The quadrupole moment Θ_xx of nitrogen dioxide from density matrices under an energy cap

Nitrogen dioxide, NO₂, lies in the yz plane, with z pointing from N along the bisector of its two equal bonds. It has N–O = 1.19 Å and ∠ONO = 135°. Ĥ is the Coulomb Hamiltonian of 11 electrons (12 more are frozen) in 8 orbitals: 5a₁² 3b₂² 1b₁² 4b₂² 1a₂² 6a₁¹ of Hartree–Fock (ROHF) in cc-pVDZ, and the lowest 2 of the 3 virtual combinations closest to the STO-3G space. Its rounded integrals define a finite-basis problem, not the continuum one. Energies are in mEh, with totals counted from E(ROHF) = −204.041 Eh. The spin-averaged Fock levels are 5a₁ −776 (60% on O), 3b₂ −773 (83% on O), 1b₁ −756 (53% on O), 4b₂ −544 (100% on O), 1a₂ −521 (100% on O), 6a₁ −223 (51% on N), 2b₁ 139 (53% on N) and 7a₁ 586 (52% on O). Percentages are uncertified weights of orbitals on sets of like atoms and, below, of vectors in excitations i → a of the ROHF determinant (only the largest are listed).

ψ is the lowest of 258 ²A₁ states (in C₂v), and A is the quadrupole moment Θ_xx, ½Σq(3x² − r²) over all charges q, about the centre of nuclear charge (in ea₀²). Operators are projected on these states. Enclose ⟨A⟩ in ψ by semidefinite programs over the 319 elements of the spin-averaged one- and two-electron density matrices, given the electron number N, the spin S and an upper bound U on the energy. Only the mean of S² is imposed, which is weaker than working in the state of largest S_z. Bounds are rounded outwards. Widths are taken from the printed bounds; other table entries, intermediate steps and diagnostics use unrounded values.

The one-electron matrix of A has the rounded eigenvalues −0.73, 0.62, 1.33, 1.53, 1.61, 2.4, 2.59, 3.01, and the nuclei and frozen electrons add −17.53. Filling the unrounded ones from either end with 6 up spins and 5 down spins gives A₋ = −6.5 ≤ A ≤ A₊ = 6.1. Shell by shell, ROHF gives −17.532 (nuclei and frozen electrons) + 2×1.809 (5a₁) + 2×2.809 (3b₂) + 2×0.175 (1b₁) + 2×2.595 (4b₂) + 2×1.329 (1a₂) + 1.813 (6a₁) ≈ 1.72. Every state has ⟨O†O⟩ ≥ 0 for O ~ aa (D), a†a† (Q) and a†a (G), and ⟨O†O + OO†⟩ ≥ 0 for aaa (T1) and a†aa (T2). For O ~ a†a that keep its spin and spatial symmetry, the eigenstate ψ also obeys 5 Brillouin equations ⟨[Ĥ, O]⟩ = 0 (B) and, being the lowest, stability, ⟨[O†, [Ĥ, O]]⟩ ≥ 0 (St). So ⟨A⟩ lies between the extremes of A over all density matrices that pass these tests and have ⟨Ĥ⟩ ≤ U; no gap is needed. With U = −98.00, from full CI, verified dual solutions give these intervals, whose widths are in units of 0.257, the distance from ROHF's 1.716 to the uncertified true 1.459:
conditions | largest block | seconds | energy ≥ | ⟨A⟩ | width
D and occupations ≤ 2 | 13 | 0.31 | −8204 | [−6.5, 6.1] | 49
DQ | 13 | 0.42 | −396 | [−2.0, 3.1] | 20
DQG | 18 | 1.0 | −109 | [1.05, 1.83] | 3.0
DQG + B | 18 | 1.0 | −109 | [1.26, 1.59] | 1.3
DQG + T1 + T2 | 132 | 24 | −100.9 | [1.25, 1.65] | 1.6
DQG + T1 + T2 + B | 132 | 22 | −100.9 | [1.37, 1.52] | 0.58

B removes 58% of the DQG width. It cannot raise the energy bound, since the relaxed set is closed under orbital rotations. T1 and T2 take the distance from that bound to U from 11 to 2.9, for which a square-root law predicts a width of 0.78×√(2.9/11) ≈ 0.40; it is 0.4. Keeping occupations between 0 and 2, DQG + B gives [1.23, 1.60] without D, [0.4, 2.1] without Q and [−1.7, 2.5] without G.

On states of this N and S, with the squares O†O sorted by O's spin, the DQG certificates read, with rounded multipliers, A − 1.05 ⪰ 0.0182(U − Ĥ) + squares, whose mean in ψ includes 65% from singlet G, 12% from singlet Q and 12% from triplet G; and 1.83 − A ⪰ 0.0188(U − Ĥ) + squares, whose mean in ψ includes 63% from singlet G, 14% from singlet Q and 11% from triplet G. DQG's extreme one-electron density matrices (uncertified) differ most in:
element | of A | at the minimum | in ψ | at the maximum
1b₁–2b₁ | 1.14 | −0.175 | −0.058 | 0.056
5a₁–6a₁ | 0.69 | −0.069 | −0.034 | 0.004
5a₁–7a₁ | 0.57 | −0.043 | −0.003 | 0.028
2b₁ | 0.7 | 0.158 | 0.108 | 0.098
The minimum has |⟨[Ĥ, O]⟩| = 220 for the rotation of 1b₁ into 2b₁, and a violated doublet T2 condition, led by a†(6a₁) a(6a₁) a(2b₁). The maximum has |⟨[Ĥ, O]⟩| = 230 for the rotation of 1b₁ into 2b₁, and a violated doublet T2 condition, led by a†(2b₁) a(6a₁) a(6a₁).

Looser caps give these intervals, beside the extremes over genuine states under the same cap:
cap U | all ²A₁ states (uncertified) | DQG | DQG + B | DQG + B + St
none | – | [−6.5, 6.1] | [−6.0, 5.0] | [−5.3, 4.4]
0 (ROHF) | [0.3, 2.7] | [0.1, 2.8] | [0.4, 2.2] | [0.4, 2.2]
−86.8 (CISD) | [1.07, 1.86] | [0.8, 2.0] | [1.16, 1.67] | [1.16, 1.67]
−98.00 (full CI) | [1.453, 1.465] | [1.05, 1.83] | [1.26, 1.59] | [1.26, 1.59]

Under the ROHF and CISD caps, DQG + B gives a narrower interval than perfect knowledge of which density matrices belong to states would. With no cap, B and St leave 77% of DQG's interval, and B alone 87%. The ROHF value, 1.716, is first excluded by DQG + B, and DQG + T1 + T2 + B proves that correlation in this space lowers ⟨A⟩ by 0.19 to 0.35 ea₀². ⟨A⟩ is positive, as DQG is the first to prove.